Testing the harmonic approximation for a Coulomb potential with a 1/r⁴ core in three dimensions

(a) A particle in three dimensions has H = −∇² + V with V = 4/r⁴ − 4/r (ħ²/2m = 1). E₀ is its lowest energy with angular momentum ℓ = 1. Let C be the estimate of E₀ from the harmonic approximation at the minimum of V + 2/r², the effective potential of the reduced radial equation. Prove or refute the claim E₀ ≥ C.
(b) As in (a), with V = 4/r⁴ − 20/r.
(c) As in (a), with V = 4/r⁴ − 60/r.

Bounds are rounded outwards (lower ones down, upper ones up), and in the proof C is rounded towards E₀. Gaps and percentages come from the rounded numbers as printed.

(a) Writing ψ = rYf(r), with Y a spherical harmonic, makes f a radial function in 5 dimensions, with ∇²f = f″ + 4f′/r and weight r⁴.

With the centrifugal term, −4/r + 2/r² + 4/r⁴ has its least value −5/4 at r = 2, where its second derivative in r is 1. So C = −5/4 + √(1/2) = √2/2 − 5/4 > −0.5429.

Take f = φ = r^(3/2) e^(−r), so that f′/φ = 3/(2r) − 1. Averaging over the normalized φ², ⟨rⁿ⁺¹⟩/⟨rⁿ⟩ = (n + 8)/2, so ⟨1/r⁴⟩ = 2/105, ⟨1/r²⟩ = 2/21 and ⟨1/r⟩ = 2/7. Then
  kinetic = ⟨1 − 3/r + 9/(4r²)⟩ = 1 − 6/7 + 3/14 = 5/14
  potential = ⟨−4/r + 4/r⁴⟩ = −8/7 + 8/105 = −16/15
and E₀ ≤ 5/14 − 16/15 = −149/210 < −0.7095. That is less than C, so the claim is false.

A valid lower bound. For real W(r), integrating ‖f′ + Wf‖² by parts gives H = A†A + U, with A = d/dr + W and U = V + div W − W², where div W = W′ + 4W/r (it is enough to treat f that vanish near r = 0). As A†A ≥ 0, E₀ ≥ inf U, and a number lies under U if the difference can be written with no negative term. With W = k + b/r + a/r², U = −k² + (−2bk + 4k − 4)/r + (−2ak − b² + 3b)/r² + (2a − 2ab)/r³ + (4 − a²)/r⁴, and inf U is largest near a = −1.46, b = −0.119 and k = 0.821. For W = 41/50 − 11/(100r) − 37/(25r²),
  div W = 82/(25r) − 33/(100r²) − 74/(25r³) and W² = 1681/2500 − 451/(2500r) − 24151/(10000r²) + 407/(1250r³) + 1369/(625r⁴)
  U = −1681/2500 − 1349/(2500r) + 20851/(10000r²) − 4107/(1250r³) + 1131/(625r⁴)
  r⁴(U + 13/18) = 1121r⁴/22500 − 1349r³/2500 + 20851r²/10000 − 4107r/1250 + 1131/625 = (r − 3/2)²[(1121/22500)(r − 231/59)² + 2293/59000] + 3/800 ≥ 0
so E₀ ≥ −13/18 > −0.7223.

So −0.7223 ≤ E₀ ≤ −0.7095, a gap of 1.8% of the binding energy. Numerically (uncertified) E₀ ≈ −0.71883. On the same scale the lower bound misses it by 0.48%, and the upper by 1.3%. C ≈ −0.54289 lies above the numerical E₀ by 24% of that scale.

(b) With the centrifugal term, −20/r + 2/r² + 4/r⁴ has its least value −14 at r = 1, where its second derivative in r is 52. So C = −14 + √26 > −8.901.

Take f = φ = r⁴ e^(−9r/2), so that f′/φ = 4/r − 9/2. Averaging over the normalized φ², ⟨rⁿ⁺¹⟩/⟨rⁿ⟩ = (n + 13)/9, so ⟨1/r⁴⟩ = 243/440, ⟨1/r²⟩ = 27/44 and ⟨1/r⟩ = 3/4. Then
  kinetic = ⟨81/4 − 36/r + 16/r²⟩ = 81/4 − 27 + 108/11 = 135/44
  potential = ⟨−20/r + 4/r⁴⟩ = −15 + 243/110 = −1407/110
and E₀ ≤ 135/44 − 1407/110 = −2139/220 < −9.722. That is less than C, so the claim is false.

A valid lower bound. With W = b + a/r², U = −b² + (4b − 20)/r − 2ab/r² + 2a/r³ + (4 − a²)/r⁴, and inf U is largest near a = −1.88 and b = 2.65. For W = 43/16 − 15/(8r²),
  div W = 43/(4r) − 15/(4r³) and W² = 1849/256 − 645/(64r²) + 225/(64r⁴)
  U = −1849/256 − 37/(4r) + 645/(64r²) − 15/(4r³) + 31/(64r⁴)
  r⁴(U + 159/16) = 695r⁴/256 − 37r³/4 + 645r²/64 − 15r/4 + 31/64 = (695/256)(r² − 1184r/695 + 2/5)² + (1/80)(r − 2)² + 65r²/4448 ≥ 0
so E₀ ≥ −159/16 > −9.938.

So −9.938 ≤ E₀ ≤ −9.722, a gap of 3.4% of the height above the bottom of the well (6.40). Numerically (uncertified) E₀ ≈ −9.7596. On the same scale the lower bound misses it by 2.8%, and the upper by 0.59%. C ≈ −8.9010 lies above the numerical E₀ by 13% of that scale.

(c) With the centrifugal term, −60/r + 2/r² + 4/r⁴ has its least value −261/4 at r = 2/3, where its second derivative in r is 567. So C = −261/4 + √(567/2) = 9√14/2 − 261/4 > −48.42.

Take f = φ = r⁶ e^(−10r), so that f′/φ = 6/r − 10. Averaging over the normalized φ², ⟨rⁿ⁺¹⟩/⟨rⁿ⟩ = (n + 17)/20, so ⟨1/r⁴⟩ = 1000/273, ⟨1/r²⟩ = 5/3 and ⟨1/r⟩ = 5/4. Then
  kinetic = ⟨100 − 120/r + 36/r²⟩ = 100 − 150 + 60 = 10
  potential = ⟨−60/r + 4/r⁴⟩ = −75 + 4000/273 = −16475/273
and E₀ ≤ 10 − 16475/273 = −13745/273 < −50.34. That is less than C, so the claim is false.

A valid lower bound. With W = b + a/r², U = −b² + (4b − 60)/r − 2ab/r² + 2a/r³ + (4 − a²)/r⁴, and inf U is largest near a = −1.95 and b = 5.58. For W = 11/2 − 19/(10r²),
  div W = 22/r − 19/(5r³) and W² = 121/4 − 209/(10r²) + 361/(100r⁴)
  U = −121/4 − 38/r + 209/(10r²) − 19/(5r³) + 39/(100r⁴)
  r⁴(U + 413/8) = 171r⁴/8 − 38r³ + 209r²/10 − 19r/5 + 39/100 = (171/8)(r² − 8r/9 + 1/12)² + (323/720)(r − 12/17)² + 981/54400 ≥ 0
so E₀ ≥ −413/8 > −51.63.

So −51.63 ≤ E₀ ≤ −50.34, a gap of 6.6% of the height above the bottom of the well (19.4). Numerically (uncertified) E₀ ≈ −50.473. On the same scale the lower bound misses it by 6.0%, and the upper by 0.69%. C ≈ −48.413 lies above the numerical E₀ by 11% of that scale.